A four-state model of the dipole moment μ_z of triplet NF, bounded by hand

NF has a bond of 1.32 Å, with z pointing from N to F. Take the Coulomb Hamiltonian Ĥ of 12 electrons (4 more are frozen) in 8 orbitals: 3σ² 4σ² 1π⁴ 5σ² 2π² of Hartree–Fock (ROHF) in cc-pVTZ, and the virtual combination closest to the STO-3G space. A is the dipole moment μ_z, Σqz over all charges q, about the centre of nuclear charge (in D).

Keep only the ROHF determinant Φ and the normalized parts 1π 5σ → 2π 6σ of ĤΦ, 5σ → 6σ of AΦ and 5σ² → 6σ² of ĤΦ. In that order, rounding defines a finite model. With rows separated by semicolons, the energy above Φ's, in 0.01 Eh, is
H = [0, 13, 0, 15; 13, 139, 1, 12; 0, 1, 83, −2; 15, 12, −2, 145],
and A = −0.398 + 0.1B, with
B = [0, 0, 38, 0; 0, 53, 20, 0; 38, 20, −4, 38; 0, 0, 38, −9].
Enclose ⟨B⟩ in the lowest eigenvector ψ of H, whose eigenvalue is E₀. Bounds are rounded outwards.

The bounds on s² and 2sΔ, and the second proof's energy U, are rounded up before they are used. Widths and the percentage come from the printed numbers.

Without its first row and column, H has Gershgorin discs that start at 139 − 1 − 12 = 126, 83 − 1 − 2 = 80 and 145 − 12 − 2 = 131. By interlacing, its second eigenvalue is at least β = 80. The discs of B give −100 ≤ B ≤ 92. A trial vector with mean energy U and variance σ² is within an angle of ψ whose sine s obeys s² ≤ σ²/(σ² + (β − U)²). If B has mean b and variance Δ² in it, splitting ψ along and across it gives b − 2sΔ − s²(b + 100) ≤ ⟨B⟩ ≤ b + 2sΔ + s²(92 − b).

Φ itself has U = b = 0, σ² = 13² + 15² = 394 and Δ² = 38² = 1444. So s² ≤ 394/(394 + 80²) ≈ 0.0580, 2sΔ ≤ 18.4, and ⟨B⟩ lies in [−25, 24].

First-order perturbation theory gives (1, −13/139, 0/83, −15/145), and 20 times that rounds to v = (20, −2, 0, −2). Then v·v = 408, Hv = (−56, −42, 2, −14) and Bv = (0, −106, 644, 18), so U = −1008/408 ≈ −2.47059, σ² = 5100/408 − U² ≈ 6.3962, b = 176/408 ≈ 0.431 and Δ² = 426296/408 − b² ≈ 1045. So s² ≤ 6.3962/(6.3962 + 82.471²) ≈ 0.000940, 2sΔ ≤ 1.99, and ⟨B⟩ lies in [−1.7, 2.6].

Correcting each entry but the first by its residual over H_ii − U gives (20, −2 + 46.9/141.5, −2/85.5, −2 + 18.9/147.5), and 5 times that rounds to v = (100, −8, 0, −9). Then v·v = 10145, Hv = (−239, 80, 10, 99) and Bv = (0, −424, 3298, 81), so U = −25431/10145 ≈ −2.506752, σ² = 73422/10145 − U² ≈ 0.95345, b = 2663/10145 ≈ 0.262 and Δ² = 11063141/10145 − b² ≈ 1090. So s² ≤ 0.95345/(0.95345 + 82.507²) ≈ 0.000141, 2sΔ ≤ 0.785, and ⟨B⟩ lies in [−0.6, 1.1].

A second proof needs no gap. If H + λB − L is positive, its mean in ψ gives λ⟨B⟩ ≥ L − E₀ ≥ L − U, with U = −2.5067 from the last v. Each L is just under the lowest eigenvalue of H + λB, found numerically, at the best of 12 round λ of each sign. For λ = 0.02 and L = −2.5138 that matrix is [2.5138, 13, 0.76, 15; 13, 142.5738, 1.4, 12; 0.76, 1.4, 85.4338, −1.24; 15, 12, −1.24, 147.3338]. Eliminating from the last row up, exactly but shown rounded, leaves [0.98666, 11.77828, 0.88624; 11.77828, 141.59643, 1.501; 0.88624, 1.501, 85.42336], then [0.97746, 11.76271; 11.76271, 141.57005], and finally 0.97746 − 11.76271²/141.57005 ≈ 0.0001. All pivots are positive, so ⟨B⟩ ≥ (−2.5138 + 2.5067)/0.02 = −0.355.

For λ = −0.02 and L = −2.522 that matrix is [2.522, 13, −0.76, 15; 13, 140.462, 0.6, 12; −0.76, 0.6, 85.602, −2.76; 15, 12, −2.76, 147.702]. Eliminating from the last row up, exactly but shown rounded, leaves [0.99866, 11.78133, −0.47971; 11.78133, 139.48706, 0.82424; −0.47971, 0.82424, 85.55043], then [0.99597, 11.78595; 11.78595, 139.47912], and finally 0.99597 − 11.78595²/139.47912 ≈ 6×10⁻⁵. All pivots are positive, so ⟨B⟩ ≤ (−2.522 + 2.5067)/(−0.02) = 0.765.

The second proof's interval is 1.5 times narrower than the first proof's best. Together they put ⟨B⟩ in [−0.355, 0.765], and this model's ⟨A⟩ in [−0.4335, −0.3215] D. Diagonalization (uncertified) gives E₀ = −2.5128, a second eigenvalue of 82.9 against β = 80, and ⟨B⟩ = 0.207, of whose size the width is 541%. With all ³A₂ states of these orbitals, ⟨A⟩ would be −0.04; the bounds cover neither the truncation nor the rounding.